A stack of four layers of electrons and holes

Fermions with the Coulomb interaction fill parallel planes, each with density 1/(πr_s²) and a neutralizing background in that plane, with no tunnelling. In Hartree units, we bound the ground-state energy per particle, ε, for d = 5, 8 and 20.

Layer | Height z | Charge | r_s | Flavours | Principal masses
1 | 0 | −1 | 15 | 1 | 5
2 | d | 1 | 10 | 6 | 0.5, 4.5
3 | 2d | −1 | 10 | 2 | 5, 45
4 | 3d | −1 | 10 | 4 | 0.5

Bounds on ε are rounded outwards (lower ones down, upper ones up). Gaps and the trial's gain come from the printed numbers.

A layer with ν flavours has kinetic energy at least t = 1/(ν m r_s²), and its Fermi sea has the exchange energy −8/(3π√ν r_s), with m the masses' geometric mean and exchange reduced by the ellipse. From above, each layer is independently a sea, a polarized sea or a crystal (a polarized determinant of Gaussians on a triangular lattice). Let x be its share of the particles.

Layer | Share x | t | Exchange | Best state | Kinetic | Potential
1 | 4/31 | 0.000889 | −0.0566 | crystal | 0.00339 | −0.07004
2 | 9/31 | 0.00111 | −0.0322 | crystal | 0.01595 | −0.09433
3 | 9/31 | 0.000333 | −0.0558 | crystal | 0.00501 | −0.10597
4 | 9/31 | 0.00500 | −0.0424 | crystal | 0.02519 | −0.09167
So Σxt = 0.00199 and ε ≤ −0.0799.

From below (Onsager, Lieb–Narnhofer), smear each charge of layer i, and its background, over a ball of radius Rᵢ, and let zᵢⱼ be the layers' distances. By Newton's theorem that can only lower repulsion, and leaves attraction alone if Rᵢ + Rⱼ ≤ zᵢⱼ. The smeared energy is positive, once the self-energies 3x/(5R) are added. A sheet's potential is −2πn|z|, so unsmearing the backgrounds costs xᵢ⟨|zᵢⱼ + h − h′| − zᵢⱼ⟩/r_s,j² for each ordered pair of layers, h and h′ being heights in their balls. Within a layer that's 18xR/(35r_s²). For hollow shells 3/5 and 18/35 become 1/2 and 2/3.

d = 5 | 1 | 2 | 3 | 4
R | 2.7 | 2.3 | 2.7 | 7.7
R/r_s | 0.18 | 0.23 | 0.27 | 0.77
self-energy | 0.02867 | 0.07574 | 0.06452 | 0.02262
own background | 0.00080 | 0.00343 | 0.00403 | 0.01150
Opposite charges about touch for 1–2 (2.7 + 2.3 ≤ 5), 2–3 (2.3 + 2.7 ≤ 5) and 2–4 (2.3 + 7.7 ≤ 10). The overlap 3–4 (2.7 + 7.7 > 5) costs 0.00135. So ε ≥ 0.00199 − 0.19155 − 0.01976 − 0.00135, which certifies −0.2107.

d = 8 | 1 | 2 | 3 | 4
R | 4.3 | 3.7 | 4.3 | 9.7
R/r_s | 0.29 | 0.37 | 0.43 | 0.97
self-energy | 0.01800 | 0.04708 | 0.04051 | 0.01796
own background | 0.00127 | 0.00552 | 0.00642 | 0.01448
Opposite charges about touch for 1–2 (4.3 + 3.7 ≤ 8) and 2–3 (3.7 + 4.3 ≤ 8). The overlap 3–4 (4.3 + 9.7 > 8) costs 0.00067. So ε ≥ 0.00199 − 0.12355 − 0.02769 − 0.00067, which certifies −0.1500.

d = 20 | 1 | 2 | 3 | 4
R | 10.6 | 9.4 | 10.6 | 10.8
R/r_s | 0.71 | 0.94 | 1.1 | 1.1
self-energy | 0.00730 | 0.01853 | 0.01643 | 0.01613
own background | 0.00313 | 0.01404 | 0.01583 | 0.01613
Opposite charges about touch for 1–2 (10.6 + 9.4 ≤ 20) and 2–3 (9.4 + 10.6 ≤ 20). The overlap 3–4 costs less than 0.00001. So ε ≥ 0.00199 − 0.05839 − 0.04913 − 0.00001, which certifies −0.1056.

ε ≥ | d = 5 | d = 8 | d = 20
equal shells | −0.2135 (R = 2.5) | −0.1478 (R = 4) | −0.1093 (R = 9)
unequal shells | −0.1865 | −0.1379 | −0.1086
unequal balls | −0.2107 | −0.1500 | −0.1056
best gap/0.0819, the trial's gain over Σxt | 130% | 71% | 31%